From DQG towards DQG+T1+T2, one inequality at a time: TeO⁺, (7e, 6o)

The bond length is set to 1.79 Å. H is the Coulomb Hamiltonian of 7 electrons in the 6 natural orbitals of a ²B₂ CASSCF/def2-TZVP (core potential on Te) solution, with 12 inner orbitals (7 a₁, 1 a₂, 2 b₁, 2 b₂) kept full. This finite model is defined by its integrals in double precision, and its lower bounds say nothing about the continuum.

Orbitals (C2v labels; main atomic weights):
1 (b₂): π; O 2p 71%, Te 5p 27%
2 (a₁): σ; O 2p 68%, Te 5p 28%
3 (b₁): π; O 2p 65%, Te 5p 33%
4 (b₂): π*; Te 5p 71%, O 2p 27%
5 (b₁): π*; Te 5p 61%, O 2p 34%
6 (a₁): σ*; Te 5p 52%, O 2p 22%, non-valence 14%

The determinant Φ with occupations |222100⟩ and unpaired spins up lies at −341.4792 hartree. E is H's lowest doublet eigenvalue, in millihartree (mEh) from there, and −E will be called the correlation energy. Starting from the DQG lower bound, how much does each short violated inequality of type T1 or T2 buy?

Energy bounds are rounded outwards (lower ones down, upper ones up). The gaps and percentages that follow come from the printed numbers.

⟨H⟩ is linear in the one- and two-electron density matrices (the moments), so its minimum under conditions that every state obeys is a lower bound, here certified in interval arithmetic. The minimizing moments are called the optimum. With annihilators a, occupations n = a†a and their total N, ⟨B†B⟩ ≥ 0 for any linear combination B of monomials aa (D), a†a† (Q) or a†a (G). For aaa (T1) or a†aa (T2), the three-electron terms cancel in ⟨B†B + BB†⟩ ≥ 0. With S_z = S = 1/2, the sum rules are ⟨X(N↑ − 4)⟩ = ⟨X(N↓ − 3)⟩ = ⟨XS₊⟩ = 0 for X = 1 or a†a.

Full CI (54 ²B₂ functions) gives a state Ψ with the leading weights |222100⟩ 0.887, |220120⟩ 0.043, |121210⟩ 0.025, |211111⟩ 0.018, |112201⟩ 0.0088, |202102⟩ 0.0083 and occupations 1.958, 1.947, 1.856, 1.040, 0.145, 0.053. Ψ proves E ≤ −133.688 and is numerically exact, so a lower bound's gap to that is its own slack. DQG gives E ≥ −140.83, a gap of 5.3% of the correlation energy, and DQG+T1+T2 gives E ≥ −134.668 (0.73%, in 1.0 s). Each step below finds a few monomials that expose a violation in the last optimum, imposes the condition on all their combinations (a small block of its matrix), and minimizes again. Progress is given as a share of the way from DQG to DQG+T1+T2. Moments are uncertified, and those of the DQG optimum include the occupations 1.949, 1.941, 1.840, 1.041, 0.169, 0.059.

Step 1. The optimum violates T2 on orbitals 2 [σ], 3 [π], 5 [π*] and 6 [σ*]. Take B₁ = a†₂↓a₆↑a₃↑ and B₂ = a†₆↓a₆↑a₅↑ (braces are anticommutators).
rounded mean of | Ψ | DQG
{B₁†, B₁} = (1−n₂↓)n₃↑n₆↑ + n₂↓(1−n₃↑)(1−n₆↑) = n₂↓ − n₂↓n₃↑ − n₂↓n₆↑ + n₃↑n₆↑ | 0.070 | 0.084
{B₂†, B₂} = n₅↑n₆↑(1−n₆↓) + (1−n₅↑)(1−n₆↑)n₆↓ | 0.009 | 0.005
{B₁†, B₂} = [n₆↑ + (1−n₆↑)]a†₃↑a†₆↓a₅↑a₂↓ = a†₃↑a†₆↓a₅↑a₂↓ | 0.023 | 0.029
In the last column the cross term's size exceeds the Cauchy–Schwarz limit √(0.084×0.005) = 0.020. For B = B₁ − 3B₂, ⟨B†B + BB†⟩ = 0.084 + 9×0.005 − 6×0.029 = −0.045, against 0.013 in Ψ. Then E ≥ −140.80, up by 0.03, and 0.5% of the way.

Step 2. The optimum violates T2 on orbitals 2 [σ], 5 [π*] and 6 [σ*]. For B = a†₅↓a₆↑a₂↑, {B†, B} = n₂↑(1−n₅↓)n₆↑ + (1−n₂↑)n₅↓(1−n₆↑) = n₅↓ − n₂↑n₅↓ + n₂↑n₆↑ − n₅↓n₆↑ has the mean 0.001 in Ψ, but −0.002 in that optimum. Then E ≥ −140.77, up by 0.03, and 1.0% of the way.

Step 3. The optimum violates T2 on orbitals 1, 3 [π] and 4, 5 [π*]. Take B₁ = a†₄↓a₅↓a₅↑ and B₂ = a†₁↓a₅↑a₃↓.
rounded mean of | Ψ | after step 2
{B₁†, B₁} = (1−n₄↓)n₅↑n₅↓ + n₄↓(1−n₅↑)(1−n₅↓) = n₄↓ − n₄↓n₅↑ − n₄↓n₅↓ + n₅↑n₅↓ | 0.0548 | 0.0652
{B₂†, B₂} = (1−n₁↓)n₃↓n₅↑ + n₁↓(1−n₃↓)(1−n₅↑) | 0.0261 | 0.0249
{B₁†, B₂} = −[n₅↑ + (1−n₅↑)]a†₁↓a†₅↓a₄↓a₃↓ = −a†₁↓a†₅↓a₄↓a₃↓ | 0.0357 | 0.0433
In the last column the cross term's size exceeds the Cauchy–Schwarz limit √(0.0652×0.0249) = 0.0403. For B = B₁ − 2B₂, ⟨B†B + BB†⟩ = 0.0652 + 4×0.0249 − 4×0.0433 = −0.0084, against 0.0164 in Ψ. Then E ≥ −140.75, up by 0.02, and 1.3% of the way.

Step 4. The optimum violates T1 on orbitals 3 [π], 5 [π*] and 6 [σ*]. Take B₁ = a₆↓a₅↑a₃↓ and B₂ = a₆↑a₅↓a₃↓.
rounded mean of | Ψ | after step 3
{B₁†, B₁} = n₃↓n₅↑n₆↓ + (1−n₃↓)(1−n₅↑)(1−n₆↓) = 1 − n₃↓ − n₅↑ − n₆↓ + n₃↓n₅↑ + n₃↓n₆↓ + n₅↑n₆↓ | 0.0195 | 0.0171
{B₂†, B₂} = n₃↓n₅↓n₆↑ + (1−n₃↓)(1−n₅↓)(1−n₆↑) | 0.0040 | −0.0003
{B₁†, B₂} = [n₃↓ + (1−n₃↓)]a†₅↑a†₆↓a₆↑a₅↓ = a†₅↑a†₆↓a₆↑a₅↓ | −0.0044 | −0.0061
The last column's −0.0003 for B₂ is already impossible, and the cross term makes it worse. For B = B₁ + 2B₂, ⟨B†B + BB†⟩ = 0.0171 − 4×0.0003 − 4×0.0061 = −0.0085, against 0.0179 in Ψ. Then E ≥ −140.73, up by 0.02, and 1.6% of the way.

Step 5. The optimum violates T1 on orbitals 2 [σ] and 6 [σ*]. For B = a₆↑a₂↓a₂↑, {B†, B} = n₂↑n₂↓n₆↑ + (1−n₂↑)(1−n₂↓)(1−n₆↑) = 1 − n₂↑ − n₂↓ − n₆↑ + n₂↑n₂↓ + n₂↑n₆↑ + n₂↓n₆↑ has the mean 0.0010 in Ψ, but −0.0015 in that optimum. Then E ≥ −140.68, up by 0.05, and 2.4% of the way.

Step 6. The optimum violates T2 on orbitals 2 [σ], 5 [π*] and 6 [σ*]. Take B₁ = a†₅↑a₅↓a₂↓ and B₂ = a†₆↑a₆↓a₂↓.
rounded mean of | Ψ | after step 5
{B₁†, B₁} = n₂↓(1−n₅↑)n₅↓ + (1−n₂↓)n₅↑(1−n₅↓) = n₅↑ − n₂↓n₅↑ + n₂↓n₅↓ − n₅↑n₅↓ | 0.0195 | 0.0183
{B₂†, B₂} = n₂↓(1−n₆↑)n₆↓ + (1−n₂↓)n₆↑(1−n₆↓) | 0.0021 | −0.0003
{B₁†, B₂} = [n₂↓ + (1−n₂↓)]a†₅↓a†₆↑a₆↓a₅↑ = a†₅↓a†₆↑a₆↓a₅↑ | −0.0044 | −0.0058
The last column's −0.0003 for B₂ is already impossible, and the cross term makes it worse. For B = B₁ + 2B₂, ⟨B†B + BB†⟩ = 0.0183 − 4×0.0003 − 4×0.0058 = −0.0061, against 0.0103 in Ψ. Then E ≥ −140.61, up by 0.07, and 3.6% of the way.

Step 7. The optimum violates T1 on orbitals 1, 3 [π] and 4 [π*]. For B = a₄↓a₃↓a₁↓, {B†, B} = n₁↓n₃↓n₄↓ + (1−n₁↓)(1−n₃↓)(1−n₄↓) = 1 − n₁↓ − n₃↓ − n₄↓ + n₁↓n₃↓ + n₁↓n₄↓ + n₃↓n₄↓ has the mean 0.0004 in Ψ, but −0.0014 in that optimum. Then E ≥ −140.59, up by 0.02, and 3.9% of the way.

Step 8. The optimum violates T1 on orbitals 2 [σ], 3 [π], 5 [π*] and 6 [σ*]. Take B₁ = a₃↓a₃↑a₂↑, B₂ = a₅↓a₅↑a₂↑ and B₃ = a₆↑a₅↑a₃↓.
rounded mean of | Ψ | after step 7
{B₁†, B₁} = n₂↑n₃↑n₃↓ + (1−n₂↑)(1−n₃↑)(1−n₃↓) = 1 − n₂↑ − n₃↑ − n₃↓ + n₂↑n₃↑ + n₂↑n₃↓ + n₃↑n₃↓ | 0.8947 | 0.8829
{B₂†, B₂} = n₂↑n₅↑n₅↓ + (1−n₂↑)(1−n₅↑)(1−n₅↓) | 0.0604 | 0.0709
{B₃†, B₃} = n₃↓n₅↑n₆↑ + (1−n₃↓)(1−n₅↑)(1−n₆↑) | 0.0123 | 0.0080
{B₁†, B₂} = [n₂↑ + (1−n₂↑)]a†₃↑a†₃↓a₅↓a₅↑ = a†₃↑a†₃↓a₅↓a₅↑ | −0.2030 | −0.2194
{B₁†, B₃} = [n₃↓ + (1−n₃↓)]a†₂↑a†₃↑a₆↑a₅↑ = a†₂↑a†₃↑a₆↑a₅↑ | −0.0467 | −0.0449
{B₂†, B₃} = [n₅↑ + (1−n₅↑)]a†₂↑a†₅↓a₆↑a₃↓ = a†₂↑a†₅↓a₆↑a₃↓ | 0.0209 | 0.0236
For B = B₁ + 5B₂ − 7B₃, the last column gives ⟨B†B + BB†⟩ = 0.8829 + 25×0.0709 + 49×0.0080 − 10×0.2194 + 14×0.0449 − 70×0.0236 = −0.1700, against 0.1682 in Ψ. Then E ≥ −140.57, up by 0.02, and 4.2% of the way.

Some later steps, taken in the same way:
step | type | the block's lowest eigenvalue | E ≥ | of the way | gap over −E
10 | T2 | −0.0012 | −140.52 | 5.0% | 5.1%
15 | T1 | −0.00075 | −140.44 | 6.3% | 5.1%
20 | T1 | −0.00091 | −140.35 | 7.8% | 5.0%
30 | T1 | −0.00091 | −140.10 | 12% | 4.8%
40 | T1 | −0.00084 | −139.94 | 14% | 4.7%

At step 10, withdrawing the block of step 1, 2, 3, 4, 5, 6, 7 or 8 would cost 0.06, 0.02, 0.02, under 0.01, 0.06, 0.11, 0.01 or 0.02 mEh. After step 40, the whole matrices still have an eigenvalue of −0.0038 in T1 and −0.0078 in T2.